Cutting a C₁₆H₁₂ hydrocarbon with three hexagons into fragments: lower bounds in the Hubbard model

The molecule is C₁₆H₁₂, with the SMILES C=C1C=C2C=C3C=CC=CC3=CC2=CC1=C. Its 16 carbons, numbered in that order, have one π orbital each, and the 18 bonds are 1–2–…–16, 2–15, 4–13 and 6–11. The Hamiltonian is H = −t Σ hᵢⱼ + U Σ nᵢ↑nᵢ↓, where hᵢⱼ = Σσ (c†ᵢσ cⱼσ + h.c.) hops along a bond. Here t = 1 and U = 2, so energies are in units of t.

We bound E₀, the lowest energy of this finite lattice model with 16 π electrons, using interacting pieces of at most six atoms.

Bounds are rounded outwards (lower ones down, upper ones up, after a tiny safety margin that can shift even round values), unless marked “about”. Gaps and percentages come from the printed numbers.

From above, the best determinant found, which breaks spin symmetry with |n↑ − n↓| up to 0.69, gives −13.479 and a matrix-product state of bond dimension 200 gives E₀ ≤ −14.401, with a hopping energy of −19.9. For a lower bound, put xᵢ = nᵢ − 1 and qᵢ = xᵢ²/2. Since Σxᵢ = 0, the on-site terms equal 2Σqᵢ. If H is cut into pieces, E₀ is at least the sum of their lowest eigenvalues, each taken over all electron numbers N and spins S (Anderson's bound).

Start with the bonds. Each term is shared equally among those of the 18 pieces that contain it. Like pieces share a row.

piece | how many | N, S | energy ≥
−h₁₂ + 2q₁ + (2/3)q₂ | 2 | 2, 0 | −1.4416
−h₂₃ + (2/3)q₂ + q₃ | 10 | 2, 0 | −1.6263
−h₂,₁₅ + (2/3)(q₂ + q₁₅) | 3 | 2, 0 | −1.6943
−h₇₈ + q₇ + q₈ | 3 | 2, 0 | −1.5616

So E₀ ≥ −2×1.4416 − 10×1.6263 − 3×1.6943 − 3×1.5616 = −28.9139. The pieces' ground states disagree: ⟨q₂⟩ is 0.171 in {1, 2} but 0.209 in {2, 15} (the symmetry-averaged trial state has 0.188). Moving a little of a term to the piece where it contributes the higher energy raises the sum.

The next table tunes the shares, then adds a free-electron piece that spans the whole graph (its minimum is −Σ|one-electron levels|), and then lets overlapping pieces trade terms Sᵢ·Sⱼ, xᵢxⱼ and longer hops that cancel in the sum. A piece that lies inside a larger one is dropped. A linking piece is a bond that those rings miss, with its neighbours if that makes at most six.

pieces | how many | atoms in each | equal | tuned | free piece | trades | gap/hopping energy | seconds
bonds | 18 | 2 | −28.92 | −28.88 | −19.31 | −19.31 | 25% | 0.8
stars (an atom and its neighbours) | 14 | 3–4 | −17.83 | −16.22 | −16.16 | −16.09 | 8.5% | 0.8
connected triples | 26 | 3 | −19.87 | −18.81 | −17.24 | −17.19 | 14% | 1.4
hexagons with linking pieces | 5 | 4–6 | −17.71 | −16.91 | −16.22 | −16.02 | 8.1% | 7.3
connected sets of four | 41 | 4 | −19.95 | −16.16 | −16.10 | −15.58 | 5.9% | 7.6
bonds with all their neighbours | 16 | 4–6 | −17.71 | −15.83 | −15.79 | −15.02 | 3.1% | 23

For the bonds with all their neighbours, the three steps remove 57%, 1% and 23% of the equal shares' gap. The connected sets of four end above the hexagons with linking pieces, although the latter have up to six atoms. Without the free piece, the tuned bonds do worse than simply dropping U, which gives about −21.13.

Here is a whole certificate on the bonds with all their neighbours, with the shares from the column “tuned” rounded. Four pieces are left with no terms. Copies are images under the twofold symmetry of H. A piece's slack is its mean in the symmetry-averaged trial state less its bound.

piece | copies | N, S | energy ≥ | slack
−0.95(h₁₂ + h₂₃) − 0.5h₂,₁₅ − 0.2h₃₄ + 1.95q₁ + 2q₂ + 1.6q₃ − 0.1q₁₅ | 2 | 5, 1/2 | −2.125 | 0.140
−0.05(h₁₂ + h₂₃ + h₁₄,₁₅ + h₁₅,₁₆) + 0.05(q₁ + q₁₆) + 0.1(q₂ + q₁₅) | 1 | 6, 0 or 6, 1 | −0.222 | 0.038
0.05q₄ | 2 | 1, 1/2 | −0.001 | 0.011
−0.8h₃₄ − h₄₅ − 0.5h₄,₁₃ − 0.15h₅₆ + 0.4q₃ + 2q₄ + 1.4q₅ − 0.05(q₆ + q₁₃) | 2 | 5, 1/2 | −2.170 | 0.230
−0.85h₅₆ − 0.95h₆₇ − 0.5h₆,₁₁ − 0.3h₇₈ + 0.6q₅ + 2.15q₆ + 1.4q₇ + 0.05q₈ − 0.05q₁₁ | 2 | 5, 1/2 | −2.300 | 0.237
−0.05h₆₇ − 0.3h₇₈ − 0.2h₈₉ − 0.05q₆ + 0.4q₇ + 0.6q₈ + 0.15q₉ | 2 | 4, 0 | −0.544 | 0.050
−0.4(h₇₈ + h₉,₁₀) − 0.6h₈₉ + 0.2(q₇ + q₁₀) + 1.2(q₈ + q₉) | 1 | 4, 0 | −1.395 | 0.120

So E₀ ≥ −2×2.125 − 0.222 − 2×0.001 − 2×2.170 − 2×2.300 − 2×0.544 − 1.395 = −15.897. The slacks of all copies add up to 1.494, which is this certificate's gap up to rounding, and 32% of that lies in the piece on {5, 6, 7, 8, 11} and its image. The best entry in the table of all the cuts gives −15.02 ≤ E₀ ≤ −14.401.